Anharmonic zero-point energy of trifluorophosphine

In dimensionless normal coordinates q ∈ ℝ⁶, without rotational and Coriolis terms, model trifluorophosphine (SMILES FP(F)F) by H = Σωᵢ(pᵢ² + qᵢ²)/2 + V₃ + V₄ + 0.04Σqᵢ⁶, with pᵢ = −i∂ᵢ. In cm⁻¹, ω₁ = 875 (P–F stretch), ω₂ = 839 (P–F stretch), ω₃ = 839 (P–F stretch), ω₄ = 472 (bend), ω₅ = 336 (bend) and ω₆ = 336 (bend), and

V₃ = −21q₁³ − 20q₁²q₄ − 83(q₁q₂² + q₁q₃²) + 20(q₁q₂q₅ + q₁q₃q₆ + q₅q₆²) − 23q₂³ + 69q₂q₃² − 6.4q₄³ − 18(q₄q₅² + q₄q₆²) − 6.8q₅³,
V₄ = 0.53q₁⁴ + 7(q₁²q₂² + q₁²q₃²) − 1.4(q₁²q₅² + q₁²q₆²) − 13q₁q₂q₃² + 2(q₂⁴ + q₃⁴) + 4q₂²q₃² − 1.9(q₂²q₄² + q₃²q₄²) − 1.5(q₂²q₅² + q₃²q₆²) − 3.3(q₂²q₆² + q₃²q₅²) + 0.36q₄⁴ + 0.37(q₄²q₅² + q₄²q₆²) + 0.31(q₅⁴ + q₆⁴) + 0.63q₅²q₆².

These are the leading terms, rounded, of a fit to B3LYP/def2-TZVPP gradients (dropping the other terms can break the symmetry), and the sextic wall is added by hand. Bound the lowest eigenvalue E. All claims are about this model, not about experiment.

Bounds, including any figure marked "at least", are rounded outwards (lower ones down, upper ones up), and the threshold for t is rounded up. Widths and percentages come from the printed numbers.

The wall is needed. Without it, the potential along q = t(1, 0, 0, 0, 1, 0) is 605.5t² − 27.8t³ − 0.56t⁴, negative beyond t = 16.4, so a wave packet moved out there has arbitrarily low energy.

The harmonic ground state has energy 1848.5, plus ¾(0.53 + 4 + 0.36 + 0.62) + ¼(14 − 2.8 + 4 − 3.8 − 3 − 6.6 + 0.74 + 0.63) = 4.925 from V₄ and 0.45 from the wall. So E ≤ 1853.875. At second order, V₃'s mean slopes lower this by 114.5²/1750 + 37.6²/944 + 0.2²/672 = 8.99, and its three-quantum states by 2.50 (0.67 from q₁q₂²). The result, 1842.39, is no bound.

For polynomials Wᵢ(q), ‖(∂ᵢ + Wᵢ)ψ‖² ≥ 0 says that pᵢ² ≥ ∂ᵢWᵢ − Wᵢ². So E ≥ L if the potential plus Σωᵢ(∂ᵢWᵢ − Wᵢ²)/2 − L is a sum of squares. A semidefinite program finds W and Gram matrices of sizes 50 and 34, which are then made exact and checked. The slack is the distance from L to the best upper bound, 1842.47, relative to the 11.4 by which the harmonic state lies above that.

terms in Wᵢ | coefficients | L | slack | time
linear | 24 | 1290.2 | 4840% | 1.3 s
linear, and qᵢ², qᵢ³ | 34 | 1656.3 | 1630% | 900 ms
any quadratic (without qᵢ³) | 92 | 1786.5 | 491% | 1.1 s
cubic in qᵢ and one other mode | 132 | 1828.7 | 121% | 1.3 s
any cubic | 268 | 1841.2 | 11% | 3.6 s

Ritz's method gives E ≤ 1844.94 with up to 2 quanta (28 states), 1842.48 with up to 4 quanta (210 states) and 1842.47 with up to 6 quanta (924 states). Up to 10 quanta change none of these digits.

The last certificate's largest terms are

W₁ ≈ 0.999q₁ − 0.086 − 0.035q₂² − 0.027q₃²
W₂ ≈ 0.997q₂ − 0.062q₁q₂ − 0.027q₂² + 0.014q₃²
W₃ ≈ 1.001q₃ − 0.07q₁q₃ + 0.067q₂q₃ + 0.006q₁q₆
W₄ ≈ 0.999q₄ − 0.047 − 0.016q₅² − 0.016q₆²
W₅ ≈ 0.996q₅ − 0.031q₄q₅ + 0.021q₁q₂ − 0.02q₅²
W₆ ≈ 0.997q₆ + 0.04q₅q₆ − 0.031q₄q₆ + 0.025q₁q₃

To first order, −83q₁q₂² calls for 2·(−83)/2553 = −0.065 as the coefficient of q₁q₂ in W₂; the optimum has −0.062. The dual program is a relaxation: it minimizes the energy over moments of q that obey just these inequalities. The next table gives the fall in L when one Wᵢ alone is kept linear, and uncertified moments for linear W / cubic W / the best Ritz state.

mode | loss | ⟨q⟩ | ⟨q²⟩ | ⟨q⁴⟩
1 (875) | 36 | 0.076 / 0.131 / 0.131 | 0.815 / 0.522 / 0.521 | 30.51 / 0.76 / 0.82
2 (839) | 45 | 0.016 / 0.001 / 0.002 | 0.736 / 0.506 / 0.505 | 24.84 / 0.70 / 0.77
3 (839) | 19 | 0 | 0.757 / 0.505 / 0.505 | 23.62 / 0.66 / 0.77
4 (472) | 6.2 | 0.111 / 0.081 / 0.081 | 0.887 / 0.509 / 0.509 | 23.30 / 0.78 / 0.78
5 (336) | 8.4 | −0.043 / 0.001 / 0.0004 | 1.050 / 0.506 / 0.506 | 34.75 / 0.77 / 0.77
6 (336) | 1.3 | 0 | 0.848 / 0.506 / 0.506 | 40.69 / 0.77 / 0.77

Of the first row's slack, the second row (one-mode terms) removes 66%, and the fourth (those and pairs of modes) 98%. For this model of trifluorophosphine, 1841.2 ≤ E ≤ 1842.47, a width of 0.069% of E. The harmonic value 1848.5 is too high by at least 6.0, and the second-order one is not excluded. With the wall raised from 0.04, the same methods give [1842.3, 1843.5] (width 1.2) at 0.12 and [1844.5, 1846.7] (width 2.2) at 0.4.

Gaps and ratios use the printed bounds unless stated. Intermediate decimals and uncertified values are each rounded from full precision. The final lower bound is the row 'any cubic', and needs its whole certificate, not just the terms printed.